A ±J spin glass on the kagome lattice, repeating every 27 sites

The infinite kagome lattice consists of the integer points (x, y) with x and y not both even, with metric R² = x² + xy + y². Spins σ = ±1 have H = −Σ J σσ′, with bonds on the pairs at R² = 1. The couplings have periods (6,0) and (0,6). A cell's sites are a (1,0), b (3,0), c (5,0), d (0,1), e (1,1), f (2,1), g (3,1), h (4,1), i (5,1), j (1,2), k (3,2), l (5,2), m (0,3), n (1,3), o (2,3), p (3,3), q (4,3), r (5,3), s (1,4), t (3,4), u (5,4), v (0,5), w (1,5), x (2,5), y (3,5), z (4,5), A (5,5). Two letters name a bond, which may cross into the next cell. Unless listed, J = 1.

Sample 1: J = −1 on ad, ae, aw, bg, cv, de, di, ef, fg, gh, gk, il, pq, pt, qr, ru, sw, uA, vw, wx.
Sample 2: J = −1 on bf, ch, ci, fj, hk, pq, sv, sw, uz, xy, zA.
Sample 3: J = −1 on de, gh, gk, hk, il, lq, mu, sv, yz.
Sample 4: J = −1 on bg, bz, dl, hi, hk, il, jn, kp, lr, mn, no, qr, ru, sw, vA, wx, xy.

Bound each sample's ground-state energy per cell, E₀, over all configurations of the infinite lattice.

Per cell, E = −S + 2W, where S is the sum of the strengths |J|, and W is that sum over the broken (positive) terms. A loop with a negative product of J is frustrated: it must break a bond. If such loops are weighted so that those through each term add to at most its strength, their total weight is at most W. Those tried here repeat no letter, and loops must close in the infinite lattice.

Sample 1 has S = 54. Its shortest candidates have 3 terms (ade, cvA, efj, lqr, mru, uzA), and the best weights give W ≥ 6. Breaking ad, cv, ef, lq, mr, uz in every cell would pay for these, but gives mnsvAu no break. Allowing up to 6, 7, 8, 9 terms (10, 34, 104, 208 candidates) gives 7, 36/5, 15/2, 8.
The certificate puts weight 1 on ade, cvA, efj, lqr, mru, uzA, awvsoptyx, konswxtqp. So E₀ ≥ −54 + 2·8 = −38.
Setting σ = +1 only on d, e, g, l, q, r, t, w breaks cv, de, ej, mr, qr, tx, ty, uA, so W = 8 and E₀ = −38. The shortest loops proved 75% of W. A ground state can break terms with spare strength only at zero density, and here these are bf, bg, by, bz, ch, ci, di, dl, fg, gh, gk, hi, hk, il, jm, jn, mn, yz.

Sample 2 has S = 54. Its shortest candidates have 3 terms (bfg, efj, ghk, pqt, txy), and the best weights give W ≥ 5. Breaking bf, ef, gh, pq, tx in every cell would pay for these, but gives adicvw no break. Allowing up to 6 terms (10 candidates) gives 7.
The certificate puts weight 1 on bfg, efj, ghk, pqt, txy, adicvw, mnsvAu. So E₀ ≥ −54 + 2·7 = −40.
Setting σ = −1 only on b, f, g, h, i, l, q, r, u, v, w, x, A, and reversing all spins with each step of (6,0) or (0,6), breaks bf, cv, ef, gk, qt, tx, vA, so W = 7 and E₀ = −40. The shortest loops proved 71% of W.

Sample 3 has S = 54. Its shortest candidates have 3 terms (ade, byz, dil, ghk, lqr, mru, svw), and the best weights give W ≥ 7.
The certificate puts weight 1 on ade, byz, dil, ghk, lqr, mru, svw. So E₀ ≥ −54 + 2·7 = −40.
Setting σ = +1 only on c, d, h, i, u, v, z, A breaks ad, bz, dl, gk, lq, ru, vw, so W = 7 and E₀ = −40.

Sample 4 has S = 54. Its shortest candidates have 3 terms (awx, bfg, byz, chi, cvA, ghk, kop, mru, nos, svw, txy), and the best weights give W ≥ 11.
The certificate puts weight 1 on awx, bfg, byz, chi, cvA, ghk, kop, mru, nos, svw, txy. So E₀ ≥ −54 + 2·11 = −32.
Setting σ = +1 only on g, h, l, n, p, q, s, t, v, x breaks ax, bz, ch, cv, fg, gk, op, os, ru, ty, vw, so W = 11 and E₀ = −32. Strength is spare on ad, ae, de, di, dl, ef, ej, fj, il, jm, jn, lq, lr, mn, pq, pt, qr, qt, uz, uA, zA.

All this took 3 s.